Glauber dynamics of a lattice gas on the three-leg tube

Every site of the three-leg tube (each site has 2 leg bonds and 2 rung bonds) has a particle (●) or none (○). A configuration's weight has a factor 3/2 per leg bond with both ends occupied, 1/4 per rung bond with both ends occupied and 3/2 per particle. At rate 1 each site is redrawn given the rest. Bound the generator's least nonzero decay rate Δ, for all large periodic systems whose length is a multiple of 6 cells.

All bounds and ranges are rounded outwards (lower limits down, upper ones up). The percentage width comes from the printed bounds.

Dobrushin's bound. A one-site difference between two coupled copies heals at rate 1. It spreads to a neighbour no faster than its influence, the total variation by which it changes that neighbour's law. So Δ ≥ 1 − Σ influence. Throughout, outside neighbours are treated as independent, even if shared or adjacent, which only adds cases. A site's law, as one neighbour (the partner) changes, with one row for each value of its odds:
other neighbours | odds ●:○ without the partner | P(●) if the partner is ●, ○ | influence
leg bond:
leg ●, rung ●● | 9:64 | 27/155, 9/73 | 576/11315
leg ●, rung ●○ | 9:16 | 27/59, 9/25 | 144/1475
leg ●, rung ○○ | 9:4 | 27/35, 9/13 | 36/455
leg ○, rung ●● | 3:32 | 9/73, 3/35 | 96/2555
leg ○, rung ●○ | 3:8 | 9/25, 3/11 | 24/275
leg ○, rung ○○ | 3:2 | 9/13, 3/5 | 6/65
rung bond:
leg ●●, rung ● | 27:32 | 27/155, 27/59 | 2592/9145
leg ●●, rung ○ | 27:8 | 27/59, 27/35 | 648/2065
leg ●○, rung ● | 9:16 | 9/73, 9/25 | 432/1825
leg ●○, rung ○ | 9:4 | 9/25, 9/13 | 108/325
leg ○○, rung ● | 3:8 | 3/35, 3/11 | 72/385
leg ○○, rung ○ | 3:2 | 3/11, 3/5 | 18/55
With the largest influences rounded up, 1 − (2·0.0977 + 2·108/325) gives Δ ≥ 0.139.

Pairs. Minus the generator is a sum H of projectors hₓ = 1 − (conditional average over site x), which commute unless adjacent, so H² ≥ H + Σ{h,h′} over bonds. Also {h,h′} ≥ −c(h + h′), with c the two sites' maximal correlation given the rest. The largest distinct values:
bond | their odds without each other | joint weights | c²
leg | 9:16, 9:16 | [[243,288], [288,512]] | 41472²/(531·800·531·800) = 0.00953
rung | 9:4, 9:4 | [[81,144], [144,64]] | 15552²/(225·208·225·208) = 11664/105625
So the largest c on each bond equals the largest influence, and this gains nothing on Dobrushin.

The coefficient of h may depend on the other sites, which h leaves alone. An exact check shows {h,h′} + ah + a′h′ ≥ 0 with these a, listed by the site's odds without its partner, for partner ●, ○:
leg bond: 9:64 → 0.042, 0.054; 9:16 → 0.086, 0.107; 9:4 → 0.074, 0.094; 3:32 → 0.031, 0.04; 3:8 → 0.074, 0.095; 3:2 → 0.084, 0.108
rung bond: 27:32 → 0.341, 0.276; 27:8 → 0.317, 0.309; 9:16 → 0.34, 0.217; 9:4 → 0.367, 0.293; 3:8 → 0.343, 0.169; 3:2 → 0.406, 0.275
Over its bonds, a site's a add up, for example, to 2·0.042 + 2·0.341 = 0.766 amid leg ●●, rung ●●; 2·0.086 + 0.276 + 0.317 = 0.765 amid leg ●●, rung ●○; 0.054 + 0.031 + 2·0.34 = 0.765 amid leg ●○, rung ●●; 0.107 + 0.074 + 0.217 + 0.367 = 0.765 amid leg ●○, rung ●○; 0.094 + 0.084 + 2·0.293 = 0.764 amid leg ●○, rung ○○; 2·0.095 + 0.169 + 0.406 = 0.765 amid leg ○○, rung ●○; 2·0.108 + 2·0.275 = 0.766 amid leg ○○, rung ○○. The largest possible sum is 0.766, so Δ ≥ 0.234.

Clusters. A semidefinite program shares the products in H² among the bonds and the connected sets of k sites, so that each set's Σb{h,h′} + Σah is ≥ 0 for every boundary. Then Δ ≥ 1 − Σa, summed over the sets that contain a site.
k | shapes | boundary cases | Δ ≥ (each a constant) | Δ ≥ (each a depends on the neighbours) | unknowns in the latter | seconds
2 | 2 | 42 | 0.140 | 0.236 | 24 | 0.03
3 | 3 | 259 | 0.503 | 0.518 | 100 | 0.5
4 | 7 | 1645 | 0.511 | 0.522 | 273 | 16
Without the positive products of non-neighbours, k = 4 gives 0.519.

Upper bound. Δ ≤ ⟨H²⟩/⟨H⟩ for any test function. Take Σεₓuₓ, with u = 1, 0 on ●, ○ and ε having phases in multiples of π/3 whose differences have mean cosine 1 on leg bonds and −1/2 on rung bonds (averaging over the pattern's symmetric images gives every such bond that mean). With dₓ = hₓuₓ, the ratio is 1 + 2Σ_bonds Re(ε*ε′)⟨dd′⟩/Σ_sites |ε|²⟨d²⟩. Each average lies between its extremes over all boundary conditions of a surrounding patch:
patch | ⟨d²⟩ | ⟨dd′⟩ leg | ⟨dd′⟩ rung | Δ ≤
8 sites (0.02 s) | 0.197 to 0.211 | −0.0183 to −0.0158 | 0.0558 to 0.0615 | 0.586
10 sites (0.02 s) | 0.203 to 0.208 | −0.0179 to −0.0165 | 0.0581 to 0.06 | 0.563
14 sites (0.04 s) | 0.204 to 0.207 | −0.0175 to −0.0171 | 0.0586 to 0.0594 | 0.552
20 sites (0.7 s) | 0.2051 to 0.2054 | −0.01735 to −0.01731 | 0.05901 to 0.05911 | 0.545
Per cell, the last is 1 + (−6·0.01731 − 3·0.05901)/(3·0.2054). So 0.522 ≤ Δ ≤ 0.545, a width of 4.2% of the upper bound.